(A + E)⊗e pseudo-Jahn–Teller model: bounds on ⟨σz⟩

A level |s⟩ (σz = −1) and two degenerate levels |i⟩ (σz = +1) are mixed by two degenerate vibrations aᵢ. Their number of quanta, N = Σaᵢ†aᵢ, has no cut-off, and in units of one quantum
H = N + 2.5σz + 0.6Σᵢ(|s⟩⟨i| + |i⟩⟨s|)(aᵢ + aᵢ†).
Enclose ⟨σz⟩ in the lowest of the states that H connects to |s⟩ with no quanta.

Bounds are rounded outwards (lower ones down, upper ones up), and pivots are rounded down. Widths come from the printed numbers.

Rotations and reflections leave one state for each N: (Σaᵢ†²)ʲ on the starting state for N = 2j, and Σaᵢ†|i⟩⟨s| on that for N = 2j+1. Raising an |s⟩ state gives Σaᵢaᵢ† = N + 2 as the squared norm, and lowering it gives N. In this chain d(n) = ⟨n|H|n⟩ and β(n) = ⟨n−1|H|n⟩², counting sites from 0.
d(2j) = 2j − 2.5, β(2j) = 0.36(2j).
d(2j+1) = (2j+1) + 2.5 = 2j + 3.5, β(2j+1) = 0.36(2j+2).
Thus d = −2.5, 3.5, −0.5, 5.5, 1.5, 7.5, 3.5, 9.5, … and β = 0, 0.72, 0.72, 1.44, 1.44, 2.16, 2.16, 2.88, ….

The lowest state is a trial state for H + εσz, whose lowest level therefore obeys E(ε) ≤ E(0) + ε⟨σz⟩. So E(0) is needed from above, and E(±ε) from below. The state ψ = (100, −15, 6, −1) has Σψ² = 10262 and Σdψ² = −25000 + 787.5 − 18 + 5.5 = −24225, and the links subtract 2(1500√0.72 + 90√0.72 + 6√1.44) ≥ 2712.7, so ⟨H⟩ ≤ (−24225 − 2712.7)/10262 ≤ −2.6249. Its own value of σz, (−10000 + 225 − 36 + 1)/10262 ≈ −0.956, is no bound.

For ε = 0.05, d(2j) = 2j − 2.55 and d(2j+1) = 2j + 3.55. For any weight q > 0, a link can lower the energy by at most qψ(n)² + (β/q)ψ(n−1)², by a completed square. So H ≥ diag R, with R(n) = d(n) − q(n) − β(n+1)/q(n+1) and q(0) = 0. The weights q(2j) = 0.8(2j) and q(2j+1) = 0.8(2j+2) give
R(2j) = 2j − 2.55 − 0.8(2j) − 0.45 = 0.4j − 3,
R(2j+1) = 2j + 3.55 − 0.8(2j+2) − 0.45 = 0.4j + 1.5.
Beyond site 3, R(n) ≥ R(4) = −2.2 ≥ x = −2.6732, so there the pivots of H − x, eliminated inwards by p(n) = d(n) − x − β(n+1)/p(n+1), are at least q(n). From q(4) = 3.2, rounding down:
p(3): 8.2232 − 1.44/3.2 → 7.7732
p(2): 2.1232 − 1.44/7.7732 → 1.9379
p(1): 6.2232 − 0.72/1.9379 → 5.8516
p(0): 0.1232 − 0.72/5.8516 → 0.0001
All are positive, so E(0.05) ≥ −2.6732.

For ε = −0.05, d(2j) = 2j − 2.45 and d(2j+1) = 2j + 3.45. The same q gives R(2j) = 0.4j − 2.9 and R(2j+1) = 0.4j + 1.4. Beyond site 3, R(n) ≥ R(4) = −2.1 ≥ x = −2.5775, and from q(4) = 3.2:
p(3): 8.0275 − 1.44/3.2 → 7.5775
p(2): 2.1275 − 1.44/7.5775 → 1.9374
p(1): 6.0275 − 0.72/1.9374 → 5.6558
p(0): 0.1275 − 0.72/5.6558 → 0.0001
So E(−0.05) ≥ −2.5775.

Hence ⟨σz⟩ ≥ (−2.6732 + 2.6249)/0.05 = −0.966 and ⟨σz⟩ ≤ (−2.6249 + 2.5775)/0.05 = −0.948. With more digits in the energies:
last site kept | ε | lower | upper | width/range of σz
1 | ±0.1 | −1.05 | −0.86 | 0.095
1 | ±0.01 | −1.88 | −0.04 | 0.92
1 | ±0.001 | −10.1 | 8.2 | 9.2
3 | ±0.1 | −0.9592 | −0.9555 | 0.0019
3 | ±0.01 | −0.9618 | −0.9530 | 0.0044
3 | ±0.001 | −1.000 | −0.915 | 0.043
7 | ±0.1 | −0.9588 | −0.9559 | 0.0015
7 | ±0.01 | −0.95756 | −0.95727 | 1.5e-4
7 | ±0.001 | −0.957428 | −0.957399 | 1.5e-5

The curvature −E″(0) ≈ 0.028 adds about 0.028|ε| to the width at small ε, while errors in the energies are divided by |ε|. From the row with last site 7 and ε = ±0.001, −0.957428 ≤ ⟨σz⟩ ≤ −0.957399.